Contact forces on a line: energy bounds for AAB, AAC and AABC with masses 4 : 3 : 1

Particles on a continuous line, at zero total momentum, have H = Σpᵢ²/2mᵢ − Σgᵢⱼ δ(xᵢ − xⱼ), with ħ = 1, masses m_A = 4, m_B = 3 and m_C = 1, and couplings g_AA = 2, g_AB = 1, g_AC = 1 and g_BC = 0. Like particles are bosons. Bound the bottom E of the spectrum of AAB, AAC and AABC, and test its stability.

Bounds given as decimals are rounded outwards (lower ones down, upper ones up), and decimal values of ε down. Percentages come from the printed numbers.

Pairs. If the kinetic energy is shared out as Σaᵢⱼpᵢⱼ², with pᵢⱼ conjugate to xᵢ − xⱼ, each attractive pair contributes at least −g²/4a. With μ the reduced mass, the naive a = 1/[2μ(N − 1)], for N particles, drops the pairs' overall motion, and Hall and Post's a = (mᵢ + mⱼ)/(2μΣm) does not. Their optimized version also mixes spectators' momenta into each pᵢⱼ (particles are numbered alphabetically). Percentages are gaps to the best upper bound, relative to its size.
For AAB, the attractive pairs AA and AB get a = (1/8, 7/48) and E ≥ −8 + 2 × (−12/7) = −80/7 (62%), or a = (2/11, 49/264) and E ≥ −11/2 + 2 × (−66/49) = −803/98 (16%). With p₁₂ = (p₁ − p₂)/2 and p₁₃ = (p₁ − p₃)/2 + (1/4)p₂, the shares can be a = (0.23129, 0.14965), rounded down, and E ≥ −7.665 (8.8%).
For AAC, the attractive pairs AA and AC get a = (1/8, 5/16) and E ≥ −8 + 2 × (−4/5) = −48/5 (75%), or a = (2/9, 25/72) and E ≥ −9/2 + 2 × (−18/25) = −297/50 (8.3%). With p₁₂ = (p₁ − p₂)/2 and p₁₃ = (p₁ − p₃)/2 + (5/12)p₂, the shares can be a = (0.2457, 0.3062), rounded down, and E ≥ −5.703 (4.0%).
For AABC, the attractive pairs AA, AB and AC get a = (1/12, 7/72, 5/24) and E ≥ −12 + 2 × (−18/7) + 2 × (−6/5) = −684/35 (128%), or a = (1/6, 49/288, 25/96) and E ≥ −6 + 2 × (−72/49) + 2 × (−24/25) ≥ −10.859 (27%). With p₁₂ = (p₁ − p₂)/2, p₁₃ = (p₁ − p₃)/2 + (5/22)p₂ + (7/33)p₄ and p₁₄ = (p₁ − p₄)/2 + (109/254)p₂ + (54/127)p₃, the shares can be a = (0.22424, 0.15298, 0.29805), rounded down, and E ≥ −9.406 (9.8%).

Orderings. Cut space into the orderings of the particles, and split each contact's g into shares y and y′ for the two orderings that meet there. In one ordering, give the particles numbers u that step up by y from left to right. Completing the squares |∂ᵢΨ + 2mᵢuᵢΨ|², with Σmu shifted to 0, absorbs those shares and leaves the energy ε = −2[Σmu² − (Σmu)²/Σm], so E ≥ min ε. One choice is y = g/2. Another is Barta's, 2mᵢuᵢ = −∂ᵢ ln ψ for ψ = exp(−Σκᵢⱼ|xᵢ − xⱼ|) with κ = μg, and then ε is ψ's local energy. Mirror images are counted together.
For AAB, κ = 4 (AA) and 12/7 (AB).
ordering | ε for y = g/2 | 2mu from ψ | its ε
AAB | −92/11 | −40/7, 16/7, 24/7 | −328/49
ABA | −4 | −40/7, 0, 40/7 | −400/49
Halving is limited by AAB, where u = (0, 1, 3/2) and E ≥ −2[43/4 − (17/2)²/11] = −92/11 (19%). Barta's choice is limited by ABA, and gives E ≥ −400/49 (16%).
For AAC, κ = 4 (AA) and 4/5 (AC).
ordering | ε for y = g/2 | 2mu from ψ | its ε
AAC | −52/9 | −24/5, 16/5, 8/5 | −136/25
ACA | −4 | −24/5, 0, 24/5 | −144/25
Halving is limited by AAC, where u = (0, 1, 3/2) and E ≥ −2[25/4 − (11/2)²/9] = −52/9 (5.3%). Barta's choice is limited by ACA, and gives E ≥ −144/25 (5.0%).
For AABC, κ = 4 (AA), 12/7 (AB), 4/5 (AC) and 0 (BC).
ordering | ε for y = g/2 | 2mu from ψ | its ε
AABC | −28/3 | −228/35, 52/35, 24/7, 8/5 | −8.820
AACB | −28/3 | −228/35, 52/35, 8/5, 24/7 | −8.820
ABAC | −35/6 | −228/35, 0, 172/35, 8/5 | −9.604
ABCA | −4 | −228/35, 0, 0, 228/35 | −10.609
ACAB | −17/2 | −228/35, 0, 108/35, 24/7 | −8.454
BAAC | −34/3 | −24/7, −108/35, 172/35, 8/5 | −7.449
Halving is limited by BAAC, where u = (0, 1/2, 3/2, 2) and E ≥ −2[14 − 10²/12] = −34/3 (32%). Barta's choice is limited by ABCA, and gives E ≥ −10.609 (24%).

Best shares. Maximizing min ε, with y + y′ ≥ g at each contact, is a convex problem, whose solution is rounded here. The last column compares its multipliers with the orderings' probabilities in the best one-term trial state shown below, each rounded so that they add up to 1. For AAB:
ordering | y | ε | probability
AAB | 1, 0.336 | −7.050 | 0.744 / 0.760
ABA | 0.664, 0.664 | −7.055 | 0.256 / 0.240
So E ≥ −7.055, and with six decimals in y, E ≥ −7.0510 (0.12%, 0.05 s).
For AAC:
ordering | y | ε | probability
AAC | 1, 0.414 | −5.486 | 0.852 / 0.857
ACA | 0.586, 0.586 | −5.495 | 0.148 / 0.143
So E ≥ −5.495, and with six decimals in y, E ≥ −5.48651 (0.0073%, <0.01 s).
For AABC:
ordering | y | ε | probability
AABC | 1, 0.372, 0.196 | −8.582 | 0.252 / 0.242
AACB | 1, 0.569, −0.196 | −8.592 | 0.113 / 0.111
ABAC | 0.703, 0.628, 0.249 | −8.592 | 0.197 / 0.187
ABCA | 0.714, 0, 0.751 | −8.587 | 0.055 / 0.050
ACAB | 0.722, 0.431, 0.286 | −8.579 | 0.085 / 0.086
BAAC | 0.297, 1, 0.278 | −8.589 | 0.298 / 0.324
So E ≥ −8.592, and with six decimals in y, E ≥ −8.587 (0.21%, 0.03 s).

Upper bounds. The state exp(−Σ c × gap between neighbours) is continuous if each rate c depends only on the two groups that the gap separates, and an ordering then has weight Π1/c, as does its mirror image.
For AAB, ψ has c = 40/7 (A|AB) and 24/7 (B|AA), and the weighted mean of its ε gives E ≤ −640/91. Rates (5.7, 3.6) give −7.0395, and a sum of six such terms gives −7.0423 (0.2 s).
For AAC, ψ has c = 24/5 (A|AC) and 8/5 (C|AA), and the weighted mean of its ε gives E ≤ −192/35. A sum of six such terms gives −5.48611 (0.1 s).
For AABC, ψ has c = 228/35 (A|ABC), 24/7 (B|AAC), 8/5 (C|AAB), 176/35 (AA|BC) and 228/35 (AB|AC), and the weighted mean of its unrounded ε gives E ≤ −8.537. Rates (6.4, 3.7, 1.7, 5.1, 6.6) give −8.558, and a sum of six such terms gives −8.569 (2.7 s).

Result. The same method bounds the fragments, whose energies are the break-up thresholds. For AAB, −7.0510 ≤ E ≤ −7.0423. The thresholds obey E(AA) ≥ −4 and E(AB) ≥ −6/7, so AAB is stable by at least 3.0. For AAC, −5.48651 ≤ E ≤ −5.48611. The thresholds obey E(AA) ≥ −4 and E(AC) ≥ −2/5, so AAC is stable by at least 1.4. For AABC, −8.587 ≤ E ≤ −8.569. The thresholds obey E(AAB) ≥ −7.051, E(AAC) ≥ −5.487, E(BC) + E(AA) ≥ −4.000 and E(ABC) ≥ −1.282, and the rest are no lower than the last, so AABC is stable by at least 1.5.